7 repelling beads joined by 10 springs

Classical beads a to g move in a plane. Each of the springs ab, af, bc, bg, cd, ce, cg, de, ef, fg has the energy r²/2, and each of the 21 pairs of beads adds 1/r, r being their distance. Springs can cross. Enclose the lowest energy E₀.

Bounds are rounded outwards (lower ones down, upper ones up), the best c down, and energies in other dimensions up. Unless stated otherwise, gaps come from the printed bounds, and shares of the gap are rounded so that they add up.

For any w > 0, 1/r ≥ m(w) − wr²/2 with m = (3/2)w^(1/3), and equality at w = 1/r³. Giving each pair a weight w leaves Σ m(w) plus a quadratic form in the positions, with the matrix Ω = L − L(w), where L is the springs' graph Laplacian and L(w) that of the weights. So Ω ⪰ 0 proves E₀ ≥ Σ m(w).

Equal weights. The degrees are 2, 3, 4, 2, 3, 3, 3, and det(λ − L) = λ(λ² − 8λ + 14)(λ⁴ − 12λ³ + 50λ² − 84λ + 47). Its lowest nonzero root, 1.1522, must cover the eigenvalue 7w of L(w), so w = 0.1646 and E₀ ≥ 17.26.

Paths. There are 10, 10, 1 pairs at graph distances D = 1, 2, 3. Try w = c/D³. By Cauchy–Schwarz a pair's r² is at most D times the sum of r² along a shortest path, so it loads each spring there by c/D², shared equally among such paths. The loads, divided by c, are
bc ef: 1 + 3/4 + (1/2)/9 = 1.8056
ab af cd: 1 + 2/4 + (1/2)/9 = 1.5556
ce cg fg: 1 + 2/4 = 1.5
de: 1 + 1/4 + (1/2)/9 = 1.3056
bg: 1 + 1/4 = 1.25
Loads up to 1 keep Ω ⪰ 0, so c ≈ 0.5538. The unrounded c gives m ≈ 1.2318, 0.6159, 0.4106 and E₀ ≥ 18.88. Testing Ω directly allows c = 0.6533, for 19.95.

Free weights. E is convex in the Gram matrix of the beads, so its minimum in 6 dimensions is easy to find, and its unrounded distances give the best w, here rounded down.
pairs | D | r | w | m | r in 2D
ab | 1 | 1.213 | 0.56 | 1.2364 | 1.29
af | 1 | 1.222 | 0.547 | 1.2267 | 1.29
bc | 1 | 1.301 | 0.453 | 1.1520 | 1.46
bg | 1 | 1.034 | 0.905 | 1.4509 | 0.89
cd | 1 | 1.181 | 0.606 | 1.2694 | 1.17
ce | 1 | 1.119 | 0.713 | 1.3401 | 1.16
cg | 1 | 1.129 | 0.695 | 1.3287 | 0.98
de | 1 | 1.093 | 0.765 | 1.3719 | 1.11
ef | 1 | 1.322 | 0.432 | 1.1339 | 1.39
fg | 1 | 1.194 | 0.587 | 1.2559 | 1.03
ac | 2 | 2.136 | 0.102 | 0.7008 | 2.29
ae | 2 | 2.307 | 0.0814 | 0.6501 | 2.49
ag | 2 | 1.608 | 0.24 | 0.9322 | 1.32
bd | 2 | 2.446 | 0.0683 | 0.6131 | 2.63
be | 2 | 2.040 | 0.117 | 0.7336 | 2.24
bf | 2 | 1.549 | 0.268 | 0.9671 | 1.77
cf | 2 | 1.608 | 0.24 | 0.9322 | 1.77
df | 2 | 2.314 | 0.0807 | 0.6482 | 2.41
dg | 2 | 2.184 | 0.0959 | 0.6866 | 2.00
eg | 2 | 1.661 | 0.218 | 0.9028 | 1.39
ad | 3 | 3.105 | 0.0334 | 0.4831 | 3.30
Ω has the diagonal 0.436, 0.629, 1.191, 0.351, 0.674, 0.845, 0.259, and exact elimination finds only the positive pivots 0.436, 0.185, 0.100, 0.05, 0.005, 0.004. So E₀ ≥ 21.01. Weights of 14 digits (<0.01 s) give 21.02, and with the best of 150 descents in 2D,
21.02 ≤ E₀ ≤ 21.26.

Relative to the upper bound, the gap is 19% with equal weights, 11% with paths, 6.2% with the best c and 1.1% with free weights. The relaxed optimum spans 3 dimensions (numerically), with Σx² = 6.60, 1.86, 0.700 along its principal axes. The trial has Σx² = 7.53, 2.22. Of the gap, from unrounded values, 1.2% is the quadratic form Ω, and the tangents lose 98.8%, led by the rows of ag (14.9%), bg (13.2%) and eg (11.9%). The best energies found in 1D (24.22) and in 3D (21.03) obey the same bound.